Cutting the cation of perylene into fragments: lower bounds in the Hubbard model

The neutral parent is C₂₀H₁₂, with the SMILES c1cc2cccc3c4cccc5cccc(c(c1)c23)c54. Its 20 carbons, numbered in that order, have one π orbital each, and the 24 bonds are 1–2–…–18, 1–18, 3–19, 7–19, 8–20, 12–20, 16–20 and 17–19. The Hamiltonian is H = −t Σ hᵢⱼ + U Σ nᵢ↑nᵢ↓, where hᵢⱼ = Σσ (c†ᵢσ cⱼσ + h.c.) hops along a bond. Here t = 1 and U = 6, so energies are in units of t.

We bound E₀, the lowest energy of this finite lattice model with 19 π electrons, using interacting pieces of at most six atoms.

Bounds are rounded outwards (lower ones down, upper ones up, after a tiny safety margin that can shift even round values). Gaps and percentages come from the printed numbers.

From above, the best determinant found gives −8.587 and a matrix-product state of bond dimension 300 gives E₀ ≤ −11.408, with a hopping energy of −19.0. For a lower bound, put xᵢ = nᵢ − 1 and qᵢ = xᵢ²/2. Since Σxᵢ = −1, the on-site terms equal 6Σqᵢ − 3, and any multiple μ(Σxᵢ + 1) can be subtracted. If H is cut into pieces, E₀ is at least the sum of their lowest eigenvalues, each taken over all electron numbers N and spins S (Anderson's bound).

Start with the bonds. Each term is shared equally among those of the 24 pieces that contain it. Here μ = −3. Like pieces share a row.

piece | how many | N, S | energy ≥
−h₁₂ + 3(q₁ + q₂) + (3/2)(x₁ + x₂) | 8 | 1, 1/2 or 2, 0 | −1.0001
−h₂₃ + 3q₂ + 2q₃ + (3/2)x₂ + x₃ | 8 | 2, 0 | −1.1249
−h₃,₁₉ + 2(q₃ + q₁₉) + x₃ + x₁₉ | 8 | 2, 0 | −1.2361

So E₀ ≥ −8×1.0001 − 8×1.1249 − 8×1.2361 = −26.8888. The pieces' ground states disagree: ⟨q₃⟩ is 0.122 in {2, 3} but 0.138 in {3, 19} (the symmetry-averaged trial state has 0.097). Moving a little of a term to the piece where it contributes the higher energy raises the sum.

The next table tunes the shares, then adds a free-electron piece that spans the whole graph (its minimum is −Σ|one-electron levels|), and then lets overlapping pieces trade terms Sᵢ·Sⱼ, xᵢxⱼ and longer hops that cancel in the sum. Each entry has its own tuned μ.

pieces | how many | atoms in each | equal | tuned | free piece | trades | gap/hopping energy | seconds
bonds | 24 | 2 | −26.89 | −26.79 | −22.24 | −22.24 | 57% | 0.9
stars (an atom and its neighbours) | 20 | 3–4 | −16.41 | −14.78 | −14.77 | −14.63 | 17% | 2.7
connected triples | 36 | 3 | −18.36 | −17.16 | −17.08 | −16.84 | 29% | 2.2
hexagons | 5 | 6 | −14.27 | −14.21 | −14.21 | −14.21 | 15% | 7.4
connected sets of four | 64 | 4 | −18.12 | −14.27 | −14.27 | −14.04 | 14% | 12
bonds with all their neighbours | 24 | 4–6 | −15.97 | −13.77 | −13.77 | −13.48 | 11% | 30

For the bonds with all their neighbours, the three steps remove 48%, 0% and 6% of the equal shares' gap. The connected sets of four end above the hexagons, although the latter have up to six atoms.

Here is a whole certificate on the bonds with all their neighbours, with the shares from the column “tuned” rounded. Here μ = −1.26, which leaves a constant of −1.74. Copies are images under the symmetries of H. A piece's slack is its mean in the symmetry-averaged trial state less its bound.

piece | copies | N, S | energy ≥ | slack
−0.23h₁₂ − 0.52h₂₃ − 0.32h₃₄ − 0.28h₃,₁₉ + 0.28q₁ + 2.78q₂ + 2.54q₃ + 0.66q₄ + 0.33q₁₉ + 0.17x₁ + 0.44x₂ + 0.47x₃ + 0.16x₄ + 0.1x₁₉ | 4 | 4, 1 | −0.664 | 0.134
−0.27h₁₂ − 0.15h₁,₁₈ − 0.12h₂₃ + 1.34q₁ + 1.46q₂ + 0.12q₃ + 0.28q₁₈ + 0.25x₁ + 0.23x₂ + 0.06x₃ + 0.11x₁₈ | 4 | 4, 0 | −0.278 | 0.047
−0.5h₁₂ − 0.85h₁,₁₈ − 0.4h₁₇,₁₈ + 4.38q₁ + 1.02q₂ + 0.42q₁₇ + 4.44q₁₈ + 0.84x₁ + 0.4x₂ + 0.23x₁₇ + 0.8x₁₈ | 4 | 3, 1/2 | −0.911 | 0.144
0.01q₁₈ | 4 | 1, 1/2 | −0.001 | 0.002
−0.04(h₂₃ + h₃₄ + h₇,₁₉ + h₁₇,₁₉) − 0.06h₃,₁₉ + 0.08(q₂ + q₄) + 0.32q₃ + 0.04(q₇ + q₁₇) + 0.38q₁₉ + 0.03(x₂ + x₄) + 0.08x₃ + 0.01(x₇ + x₁₇) + 0.06x₁₉ | 2 | 5, 1/2 | −0.116 | 0.030
−0.19h₃,₁₉ − 0.23h₆₇ − 0.18h₇₈ − 0.43h₇,₁₉ − 0.2h₁₇,₁₉ + 0.18q₃ + 0.49q₆ + 2.01q₇ + 0.17q₈ + 0.21q₁₇ + 2.07q₁₉ + 0.06(x₃ + x₈) + 0.13x₆ + 0.34x₇ + 0.07x₁₇ + 0.35x₁₉ | 4 | 5, 1/2 | −0.607 | 0.140
−0.37(h₆₇ + h₈₉) − 0.64h₇₈ − 0.33(h₇,₁₉ + h₈,₂₀) + 0.78(q₆ + q₉) + 3.15(q₇ + q₈) + 0.41(q₁₉ + q₂₀) + 0.22(x₆ + x₉) + 0.55(x₇ + x₈) + 0.15(x₁₉ + x₂₀) | 2 | 6, 0 | −1.002 | 0.240

So E₀ ≥ −1.74 − 4×0.664 − 4×0.278 − 4×0.911 − 4×0.001 − 2×0.116 − 4×0.607 − 2×1.002 = −13.820. The slacks of all copies add up to 2.408, which is this certificate's gap up to rounding, and 24% of that lies in the piece on {1, 2, 17, 18} and its images. The best entry in the table of all the cuts gives −13.48 ≤ E₀ ≤ −11.408.